Certifying the spin gap of the cation of o-benzoquinone in the Hubbard model

The neutral parent is C₆H₄O₂, with the SMILES O=C1C=CC=CC1=O. Its eight heavy atoms, numbered in that order, have one π orbital each, and the eight bonds are 1–2–…–8 and 2–7. The Hamiltonian is H = −t Σ hᵢⱼ + Σ εᵢnᵢ + U Σ nᵢ↑nᵢ↓, where hᵢⱼ = Σσ (c†ᵢσ cⱼσ + h.c.) hops along a bond. Here t = 1 and U = 2, so energies are in units of t. The site energy εᵢ is −1 on oxygens 1 and 8, and 0 elsewhere.

For seven π electrons in this finite lattice model, E(S) is the lowest energy with total spin S. Which spin lies lowest, and by how much?

Bounds are rounded outwards (lower ones down, upper ones up). Gaps and percentages come from the rounded numbers.

The Hückel levels are −2.356, −1.576, −1.477, −0.747, −0.262, 1.095, 1.197 and 2.127, so seven free electrons leave an open shell, with one in the orbital at −0.747. Atom by atom, the frontier orbital is (0.36, −0.09, −0.52, −0.30, 0.30, 0.52, 0.09, −0.36) at −0.747.

S | multiplets | free electrons | E(S) ≤ (numerical eigenvector)
1/2 | 2,352 | −11.57 | −9.037
3/2 | 1,344 | −10.35 | −8.209
5/2 | 216 | −7.68 | −6.428
7/2 | 8 | −4.13 | −4.126

The trial states suggest Δ = E(3/2) − E(1/2) ≈ 0.828, but a positive lower bound on Δ needs a lower bound on E(3/2) above −9.037. We minimize ⟨H⟩ over moments for which ⟨A†B⟩ is a positive semidefinite matrix, and verify the dual solution in interval arithmetic. The sector enters as ⟨A†Z⟩ = 0 for Z = Σnᵢ − 7 and the total Sᶻ − S and S⁺, which annihilate a multiplet's top state. Moments are averaged over the symmetry (1↔8, 2↔7, 3↔6, 4↔5). Rung 0 draws A and B from 1, cᵢσ, nᵢ, nᵢ↑nᵢ↓, cᵢ↑cᵢ↓ and the spins Sᵢ, and each later rung adds a family, all together with adjoints, spin-rotated images and i ↔ j.

rung | added | moments | seconds | E(1/2) ≥ | E(3/2) ≥ | Δ ≥ | Δ ≤
0 | – | 208 and 208 | 0.3 | −11.472 | −10.143 | −1.106 | 3.263
1 | nᵢ↓cᵢ↑ on the 8 atoms | 296 and 296 | 0.4 | −9.456 | −8.630 | 0.407 | 1.247
2 | Sᶻᵢcⱼ↑ + S⁻ᵢcⱼ↓ on the 8 bonds | 611 and 611 | 1.1 | −9.218 | −8.414 | 0.623 | 1.009
3 | Sᶻᵢcₖ↑ + S⁻ᵢcₖ↓ on the 10 pairs i, k two bonds apart | 1306 and 1306 | 8.2 | −9.159 | −8.372 | 0.665 | 0.950
4 | nᵢcⱼ↑ on the 8 bonds | 1951 and 1951 | 23 | −9.142 | −8.313 | 0.724 | 0.933
5 | c†ⱼ↓cᵢ↑cᵢ↓ on the 8 bonds | 2728 and 2728 | 46 | −9.109 | −8.275 | 0.762 | 0.900
6 | c†c and cc on all 28 pairs (the D, Q and G conditions) | 3780 and 3780 | 113 | −9.080 | −8.240 | 0.797 | 0.871

Rung 1 is the first to prove Δ > 0, and the last bracket is 8.9% as wide as the expected gap. For the other spins, rung 0 without the condition on S⁺ gives E(S) ≥ −7.647 for all S ≥ 5/2. So the ground state is a doublet, and these bounds put every other spin at least 0.797 higher. Here the sectors are small enough for verified Cholesky factorizations of H − E. With the numerical eigenvectors they give −9.0378 ≤ E(1/2) ≤ −9.0377 and −8.2096 ≤ E(3/2) ≤ −8.2095, so 0.8281 ≤ Δ ≤ 0.8283. The differences of each rung's two lower bounds, 0.826, 0.804, 0.787, 0.829, 0.834 and 0.840 from rung 1 on, are only estimates. At rung 4, a rotation-invariant mixture with only ⟨S²⟩ ≥ 15/4 has 923 moments and gives E(3/2) ≥ −9.178, a loss of 0.865. Keeping Sᶻ = 3/2 but dropping the condition on S⁺ gives −8.313, with no loss at these digits.

Some uncertified moments at rung 6, beside the symmetry-averaged trial states', are:

moment | S = 1/2, optimum | S = 1/2, trial | S = 3/2, optimum | S = 3/2, trial
⟨Sᶻ₁⟩ | 0.131 | 0.130 | 0.391 | 0.396
⟨Sᶻ₂⟩ | −0.030 | −0.032 | 0.066 | 0.066
⟨Sᶻ₃⟩ | 0.128 | 0.133 | 0.218 | 0.231
⟨Sᶻ₄⟩ | 0.022 | 0.019 | 0.074 | 0.056
⟨h₁₂⟩ | 1.393 | 1.421 | 0.789 | 0.779
⟨h₂₃⟩ | 0.911 | 0.901 | 0.870 | 0.838
⟨h₂₇⟩ | 0.677 | 0.658 | 1.122 | 1.172
⟨h₃₄⟩ | 1.211 | 1.226 | 0.971 | 0.973
⟨h₄₅⟩ | 1.135 | 1.140 | 1.304 | 1.376
electrons per orbital at −2.356 | 1.942 | 1.945 | 1.935 | 1.941
electrons per orbital at −1.576 | 1.853 | 1.873 | 1.077 | 1.009
electrons per orbital at −1.477 | 1.899 | 1.911 | 1.820 | 1.899
electrons per orbital at −0.747 | 1.031 | 1.027 | 1.011 | 0.998
electrons per orbital at −0.262 | 0.154 | 0.132 | 1.023 | 1.039

For other values of U the first rungs give these lower bounds on Δ.

U | E(1/2) ≤ | E(3/2) ≤ | difference | rung 1 | rung 2 | rung 3 | rung 4
1 | −10.153 | −9.121 | 1.032 | 0.872 | 0.945 | 0.970 | 0.999
4 | −7.519 | −6.956 | 0.563 | −0.301 | 0.155 | 0.218 | 0.317
8 | −6.074 | −5.759 | 0.315 | −0.963 | −0.256 | −0.164 | −0.015
16 | −5.123 | −4.964 | 0.159 | −1.263 | −0.480 | −0.360 | −0.144